Pairing of 39 active electrons in levels of a periodic 6×6 tight-binding lattice: quasi-spin bounds

Above one frozen level, the model keeps six levels at ε = 0, 1, 2, 3, 4, 5 (in model units), with room for 4, 4, 4, 10, 4, 4 time-reversed pairs. Of the 39 electrons, one in level 3 stays unpaired (seniority 1), and its fixed energy 2 is left out. With p_j pairs in level j, and S₊ = Σ S_j₊ creating a pair in any state,
H = 2 p₂ + 4 p₃ + 6 p₄ + 8 p₅ + 10 p₆ − G S₊S₋, G = 0.08.
Bound the lowest energy E in this sector.

Bounds are rounded outwards (lower ones down, upper ones up), and the terms that go into them to the safe side. Gaps come from the printed numbers, unless stated otherwise.

Blocking leaves Ω = 4, 4, 3, 10, 4, 4 places for 19 pairs. The levels are quasi-spins 2, 2, 3/2, 5, 2, 2, with S_j₊S_j₋ = p_j(Ω_j − p_j + 1). The Fermi sea p = (4, 4, 3, 8, 0, 0) gives E ≤ 68 − 0.08·(4·1 + 4·1 + 3·1 + 8·3) = 65.2. The total quasi-spin is ≤ 29/2, so its Casimir gives S₊S₋ ≤ 19·11 = 209 and E ≥ 68 − 0.08·209 = 51.28. The state φ that attains 209 fills each level to 19/29, and has energy (19/29)·152 − 16.72 ≤ 82.867.

Schur complement. The state φ draws 19 of 29 places without replacement, so its energy variance is (19·10/28)·[1080/29 − (152/29)²] ≤ 66.2919. Orthogonal to φ the quasi-spin is ≤ 27/2, so S₊S₋ ≤ 18·10 and H ≥ 68 − 0.08·180 = 53.6. With φ's energy rounded down, the lower root of (82.8662 − E)(53.6 − E) = 66.2919 gives E ≥ 51.487.

Pair vibrations (RPA). Close the lowest four levels, with 21 pairs and energy 80. Let b = S_j₋/√Ω_j above and S_j₊/√Ω_j below. Then b†b is at most the number of excitations and [b, b†] ≤ 1, so Bogoliubov's sum of squares for true bosons, if stable, still bounds H from below. Give the bosons the coupling 0.058, and bound the other 0.022 of G by the Casimir. The modes solve
4/z + 4/(z − 2) + 3/(z − 4) + 10/(z − 6) + 4/(8 − z) + 4/(10 − z) = 1/0.058.
At z = 7.0968 the left side is at most 0.56364 + 0.78481 + 0.96875 + 9.11744 + 4.42870 + 1.37780 < 1/0.058, so this chemical potential is stable, and the roots below that are ≤ 0.1902, 2.2156, 4.1653 and 7.0968. Their shifts from the closed levels give the zero-point energy, and the two missing pairs count at the chemical potential, so E ≥ 80 − 2·7.0968 − (0.1902 − 0) − (2.2156 − 2) − (4.1653 − 4) − (7.0968 − 6) − 0.022·209 ≥ 59.540.

Cauchy–Schwarz. Here the hole ordering S₊S₋ = S₋S₊ + 9 does better. With weights w = 0.044, 0.061, 0.074, 0.415, 0.211, 0.195 of sum 1, S₋S₊ ≤ Σ S_j₋S_j₊/w_j, so H ≥ Σ f_j(p_j) − 0.72 with convex f_j:
f₁ = −(0.08/0.044)(p + 1)(4 − p), increments −3.636, 0, 3.636, 7.273
f₂ = 2 p − (0.08/0.061)(p + 1)(4 − p), increments −0.623, 2.000, 4.623, 7.246
f₃ = 4 p − (0.08/0.074)(p + 1)(3 − p), increments 2.919, 5.081, 7.243
f₄ = 6 p − (0.08/0.415)(p + 1)(10 − p), increments 4.458, 4.843, 5.229, 5.614, …, 7.928
f₅ = 8 p − (0.08/0.211)(p + 1)(4 − p), increments 7.242, 8.000, 8.758, 9.517
f₆ = 10 p − (0.08/0.195)(p + 1)(4 − p), increments 9.179, 10.000, 10.821, 11.641
The 19 smallest increments end at 7.246 (next: 7.273) and give p = (3, 4, 3, 8, 1, 0), so E ≥ −7.2728 + 8 + 12 + 44.5301 + 5.7251 − 1.6411 − 0.72 ≥ 60.621.

Barta. No off-diagonal element of H is positive, so E is at least the least local energy Hψ/ψ of any ψ > 0. With the amplitude Π x_j^p_j on each placement of the 19 pairs, Hψ/ψ = Σ 2ε_j p_j − G[19 + (Σ p_j/x_j)(Σ (Ω_j − p_j) x_j)]. For x = 1, 0.82, 0.61, 0.38, 0.12, 0.09, the five lowest of the 1,563 fillings p and the highest are
(4, 4, 3, 8, 0, 0): 68 − 0.08·(19 + 34.8488·1.6) ≥ 62.019
(1, 0, 0, 10, 4, 4): 132 − 0.08·(19 + 105.0936·8.11) ≥ 62.295
(4, 4, 3, 4, 4, 0): 76 − 0.08·(19 + 57.6558·2.64) ≥ 62.303
(4, 0, 0, 7, 4, 4): 114 − 0.08·(19 + 100.1989·6.25) ≥ 62.380
(4, 4, 3, 7, 1, 0): 70 − 0.08·(19 + 40.5505·1.86) ≥ 62.446
(0, 3, 3, 10, 0, 3): 108 − 0.08·(19 + 68.2257·5.39) ≥ 77.061
So E ≥ 62.019.

The projected BCS state (S₁₊ + 0.72 S₂₊ + 0.44 S₃₊ + 0.18 S₄₊ + 0.046 S₅₊ + 0.023 S₆₊)¹⁹|blocked⟩/19! has a squared norm of about 7.87×10⁻¹⁴, the t¹⁹ coefficient of (1 + t)⁴ (1 + 0.5184 t)⁴ (1 + 0.1936 t)³ (1 + 0.0324 t)¹⁰ (1 + 0.002116 t)⁴ (1 + 0.000529 t)⁴. It has ⟨p⟩ ≈ 3.96, 3.93, 2.86, 7.55, 0.557, 0.151 and, from unrounded values, Σ 2ε_j⟨p_j⟩ ≤ 70.53243 and ⟨S₊S₋⟩ ≥ 86.1311, so E ≤ 70.53243 − 0.08·86.1311 ≤ 63.6420. Barta's least and greatest local energies Hψ/ψ for a converged ψ > 0 (1,563 components, 70 ms) give 63.6105 ≤ E ≤ 63.6106, with ⟨p⟩ ≈ 3.96, 3.93, 2.86, 7.55, 0.552, 0.147. That upper bound is a gain of 1.5894 on the sea, of which this projected state misses 2.0%.

The column G = 0.08 gives the gap from each lower bound above to 63.6106, as a share of that gain. The other two use their own gains, and retuned, unrounded bounds.
method | G = 0.02 | G = 0.08 | G = 0.32 | time
Casimir | 5328% | 776% | 80% | <1 ms
Schur | 7555% | 763% | 59% | <1 ms
bosons | 209% | 256% | 54% | 0.2 s
Cauchy–Schwarz | 1336% | 188% | 45% | 90 ms
Barta | 365% | 100% | 6.3% | 60 ms